Weighted cluster bounds for the Hubbard model on a two-dimensional net with triangles, four-rings, pentagons and three sites per cell at n = 2/3

Spin-½ electrons move on an infinite two-dimensional lattice with sites A, B and C in each cell. Each cell's bonds, with the far end's cell offset in brackets, are of five types:
  α: A–B, B–A(1,0)
  β: A–C
  γ: B–B(1,0)
  δ: C–C(1,0)
  ζ: C–B(0,1)
Coordination numbers are 3 for A, 5 for B, and 4 for C.

  H = −Σ_bonds t T_ij + Σ_sites U d_i,

with T_ij = Σ_σ (c†_iσ c_jσ + h.c.), n_i = n_i↑ + n_i↓ and d_i = n_i↑ n_i↓. Here t = 1 and U = 2. There are n = 2/3 electrons per site, or 2 per cell, and e is the ground-state energy per site. How well do clusters of 2 to 8 sites, and stars, bound e from below?

Bounds are rounded outwards (lower ones down, upper ones up), and levels are rounded down unless marked “about”. Unless stated otherwise, gaps and percentages come from the printed numbers.

Single bonds. Sharing each site's terms equally among its bonds writes H − μ Σ n_i, with μ = −3, as a sum of two-site operators h.
  α, 2 per cell (1 = A, 2 = B): h = −T_12 + (2/3) d_1 + 0.4 d_2 + n_1 + 0.6 n_2. With N = 0 to 4 electrons the lowest levels are 0, 0.8 − 0.2√26 ≥ −0.2199, −0.2048, 44/15 − (1/3)√10 ≥ 1.8792 and 64/15.
  β, 1 per cell (1 = A, 2 = C): h = −T_12 + (2/3) d_1 + 0.5 d_2 + n_1 + 0.75 n_2. The levels are 0, 0.875 − 0.125√65 ≥ −0.1328, 0, 77/24 − (1/24)√601 ≥ 2.1868 and 14/3.
  γ, 1 per cell (1 = B, 2 = B): h = −T_12 + 0.4(d_1 + d_2) + 0.6(n_1 + n_2). The levels are 0, −0.4, 1.4 − 0.2√101 ≥ −0.6100, 1.2 and 3.2.
  δ, 1 per cell (1 = C, 2 = C): h = −T_12 + 0.5(d_1 + d_2) + 0.75(n_1 + n_2). The levels are 0, −0.25, 1.75 − 0.25√65 ≥ −0.2656, 1.75 and 4.
  ζ, 1 per cell (1 = C, 2 = B): h = −T_12 + 0.5 d_1 + 0.4 d_2 + 0.75 n_1 + 0.6 n_2. The levels are 0, 0.675 − 0.025√1609 ≥ −0.3279, 0.675 − 0.175√41 ≥ −0.4456, 2.475 − 0.125√65 ≥ 1.4672 and 3.6.
A cell has ⟨Σ n_i⟩ = 2, so e ≥ [2 × (−0.2199) − 0.1328 − 0.61 − 0.2656 − 0.4456 − 3 × 2]/3 ≥ −2.6313.

Stars. Give each site its own terms and half of each of its bonds. Its neighbours then enter through a single orbital 2, with hopping ½√(Σt²).
  A: Σt² = 3 × 1², so h = −√0.75 T_12 + 2 d_1, with lowest levels 0, −0.5√3 ≥ −0.8661, −1.4606, 1 − 0.5√7 ≥ −0.3229 and 2 for N = 0 to 4.
  B: Σt² = 5 × 1², so h = −√1.25 T_12 + 2 d_1, with lowest levels 0, −0.5√5 ≥ −1.1181, −1.9309, −0.5 and 2 for N = 0 to 4.
  C: Σt² = 4 × 1², so h = −T_12 + 2 d_1, with lowest levels 0, −1, −1.7093, 1 − √2 ≥ −0.4143 and 2 for N = 0 to 4.
So e ≥ [−1.4606 − 1.9309 − 1.7093]/3 ≥ −1.7003.

Upper bounds come from trial states. Uncorrelated sites, filled at random so as to minimize just the on-site terms, have energy 0. A Hartree–Fock state with no appreciable local spins and about equal densities on equivalent sites gives e ≤ −1.3202. Separate strips holding 7/8 of the bonds, in matrix-product states of bond dimension 50, give e ≤ −1.1951. A gap is the distance from a lower bound to −1.3202, relative to the energy 1.3202 gained over the uncorrelated sites.

Anderson's clusters. Averaging a ground state over the lattice's symmetries keeps its energy and gives equivalent terms equal means. So if a cluster operator h has the same total coefficient, for each type of term, as one cell of H − μ Σ n_i, then 3e − 2μ = ⟨h⟩, which is at least the lowest level λ of h over all sectors of particle number and Sᶻ. Each bound has its own best μ, and a cluster's means refer to a mixture of the lowest states of h with the right density. Several clusters (I, II, …) may share h, and then their λ add. In equal sharing, each of them counts once for every symmetric copy that it has per cell. The table gives the lower bound on e when each total is shared equally, and when the shares are optimized. Sites are named by position, so B10 is site B of cell (1,0).
row | sites | shape | bonds | largest sector | equal weights | optimized | gap | seconds
(a) | B00 A10 B10; A00 C00 C10; B01 C10 B11 | triangle; path; path | 2α 1γ; 1β 1δ; 1γ 1ζ | 9 | −2.5839 | −2.4680 | 87% | 0.2
(b) | B00 A10 B10; A00 C00 C10; A00 C00 B01 | triangle; path; path | 2α 1γ; 1β 1δ; 1β 1ζ | 9 | −2.6089 | −2.5193 | 91% | 0.1
(c) | B00 A10 B10 C10; C00 B01 C10 B11 | triangle, one dangling site; 4-ring | 2α 1β 1γ; 1γ 1δ 2ζ | 36 | −2.0137 | −1.9989 | 51% | 0.1
(d) | B00 A10 B10 C10; A00 C00 B01 C10 | triangle, one dangling site; star | 2α 1β 1γ; 1β 1δ 1ζ | 36 | −2.2419 | −2.1333 | 62% | 0.2
(e) | C00 B01 C10 A11 B11; A00 B00 C00 A10 C10 | triangle, 4-ring; 5-ring | 2α 1γ 1δ 2ζ; 2α 2β 1δ | 100 | −1.8376 | −1.8233 | 38% | 0.2
(f) | B01 C10 A11 B11 C11; C00 A10 C10 B11 C20 | triangle, two dangling sites; star | 2α 1β 1γ 1ζ; 1β 2δ 1ζ | 100 | −2.0010 | −1.8793 | 42% | 0.4
(g) | C00 B01 C10 A11 B11 C11 | triangle, 4-ring, one dangling site | 2α 1β 1γ 1δ 2ζ | 400 | −1.9708 | −1.9450 | 47% | 0.2
(h) | B00 C00 A10 B10 C10 B11 | triangle, three dangling sites | 2α 1β 1γ 1δ 1ζ | 400 | −2.1829 | −2.1277 | 61% | 0.2
(i) | B01 C10 A11 B11 C11 A21 C21 | triangle, 5-ring, one dangling site | 3α 2β 1γ 1δ 1ζ | 1225 | −1.9283 | −1.8335 | 39% | 1
(j) | B00 C00 A10 B10 C10 B11 C20 | triangle, four dangling sites | 2α 1β 1γ 2δ 1ζ | 1225 | −2.0823 | −2.0116 | 52% | 1
(k) | B01 C10 A11 B11 C11 A21 B21 C21 | two triangles, 5-ring, one dangling site | 4α 2β 2γ 1δ 1ζ | 4900 | −1.8819 | −1.7273 | 31% | 8
With equal weights (g), (h), (i), (j) and (k) each lose to some smaller cluster. Optimized, (e) with 5 sites beats every equal-weight row. No row reaches the star bound.

Number the sites as listed, from 1. Row (a) has bonds α 12 23, γ 13 in I, β 12, δ 23 in II and γ 13, ζ 23 in III. Its optimized weights, at μ = −2.36, round to
  h on I = −2(T_12 + T_23)/2 + 0.49 T_13 + 1.59 d_2 + 0.06(d_1 + d_3)/2 + 1.5 n_2 + 0.98(n_1 + n_3)/2.
  h on II = −T_12 − T_23 + 0.41 d_1 + 1.35 d_2 + 0.35 d_3 + 0.86 n_1 + 1.57 n_2 + 0.88 n_3.
  h on III = −1.49 T_13 − T_23 + 0.53 d_1 + 1.41 d_3 + 0.3 d_2 + 0.33 n_1 + 1.05 n_3 − 0.09 n_2.
With 0, 1, 2, … electrons the lowest levels are about 0.00, −0.198, −0.198, −0.187, −0.162, 2.80, 6.61 on I; 0.00, −0.237, −0.251, 0.75, 1.93, 5.00, 8.73 on II; 0.00, −1.24, −2.235, −2.05, −1.68, 1.25, 4.82 on III. The proved minima give e ≥ [−0.1980 − 0.2514 − 2.2349 − 2.36 × 2]/3 = −2.4681. A separate certificate, not shown, has less rounded coefficients, and its own minima over all particle numbers give −2.4680.

Row (c) has bonds α 12 23, β 24, γ 13 in I and γ 24, δ 13, ζ 12 34 in II. Its optimized weights, at μ = −0.28, round to
  h on I = −2(T_12 + T_23)/2 − T_24 − 0.7 T_13 + 2 d_2 + 1.5(d_1 + d_3)/2 − 0.05 d_4 + 0.28 n_2 + 0.55(n_1 + n_3)/2 + 0.12 n_4.
  h on II = −0.3 T_24 − T_13 − (T_12 + T_34)/2 + 0.5(d_2 + d_4)/2 + 2.05(d_1 + d_3)/2 − 0.27(n_2 + n_4)/2 + 0.16(n_1 + n_3)/2.
The levels are about 0.00, −1.76, −3.181, −3.180, −3.179, −1.91, −0.27, 2.08, 5.35 on I; 0.00, −1.23, −2.258, −2.255, −2.219, −2.01, −1.78, 0.09, 2.33 on II. The proved minima give e ≥ [−3.1807 − 2.2583 − 0.28 × 2]/3 ≥ −1.9997. A separate certificate with less rounded coefficients gives −1.9989.

Row (e) has bonds α 24 45, γ 25, δ 13, ζ 12 35 in I and α 12 24, β 13 45, δ 35 in II. In its certificate, at μ = −0.45, h is the sum over rows of the coefficient times the average of the operators.
operators | equal share | mean at equal shares (uncertified) | optimized coefficient, rounded
T_ij on α bonds, total −2:
  I: T_24, T_45 | 1/2 | 1.14 | −1.01
  II: T_12, T_24 | 1/2 | 0.98 | −0.99
T_ij on δ bonds, total −1:
  I: T_13 | 1/2 | 1.63 | −0.22
  II: T_35 | 1/2 | 1.35 | −0.78
d_i on A, total 2:
  I: d_4 | 1/3 | 0.07 | 0.85
  II: d_1, d_4 | 2/3 | 0.03 | 1.15
d_i on B, total 2:
  I: d_2, d_5 | 2/3 | 0.11 | 1.85
  II: d_2 | 1/3 | 0.07 | 0.15
d_i on C, total 2:
  I: d_1, d_3 | 1/2 | 0.13 | 0.25
  II: d_3, d_5 | 1/2 | 0.08 | 1.75
n_i on A, total 0.45:
  I: n_4 | 1/3 | 0.61 | 0.25
  II: n_1, n_4 | 2/3 | 0.44 | 0.2
n_i on B, total 0.45:
  I: n_2, n_5 | 2/3 | 0.73 | 0.12
  II: n_2 | 1/3 | 0.74 | 0.33
n_i on C, total 0.45:
  I: n_1, n_3 | 1/2 | 0.84 | 0.06
  II: n_3, n_5 | 1/2 | 0.69 | 0.39
The terms that leave no choice add −T_25 − (T_12 + T_35)/2 on I; −(T_13 + T_45)/2 on II.
The levels are about 0.00, −1.44, −2.653, −2.701, −2.701, −2.58, −2.41, −1.51, −0.11, 1.68, 3.81 on I; 0.00, −0.96, −1.78, −1.868, −1.870, −1.80, −1.51, −0.25, 1.10, 2.86, 4.89 on II. The proved minima give e ≥ [−2.7015 − 1.8702 − 0.45 × 2]/3 = −1.8239. A separate certificate with less rounded coefficients gives −1.8233. Equal weights let ⟨T_13⟩ in I exceed ⟨T_35⟩ in II by 0.28, and the optimum brings both to about 1.42.

Reweighting (e) gains 0.0143, or 2.8% of its gap at equal weights. By the unrounded bounds of separate runs, reweighting only T_ij gives 27% of that gain, only d_i gives 26% and only n_i gives 11%. Reweighting all but T_ij gives 47%, all but d_i gives 64% and all but n_i gives 70%.

The gap 0.5031 of (e) splits among the terms of H by the difference of their uncertified means:
term | coefficient per site | mean in the bound | in the best trial state | part of the gap
T_ij on α bonds | −2/3 | 1.0680 | 0.8674 | 0.134
T_ij on β bonds | −1/3 | 0.5686 | 0.7168 | −0.049
T_ij on γ bonds | −1/3 | 1.4636 | 0.7584 | 0.235
T_ij on δ bonds | −1/3 | 1.4168 | 0.8669 | 0.183
T_ij on ζ bonds | −1/3 | 0.3707 | 0.5555 | −0.062
d_i on A | 2/3 | 0.0411 | 0.0855 | 0.030
d_i on B | 2/3 | 0.1097 | 0.1254 | 0.010
d_i on C | 2/3 | 0.0921 | 0.1250 | 0.022

Result: −1.7003 ≤ e ≤ −1.3202, a gap of 29%. The lower bound comes from the stars, as worked above.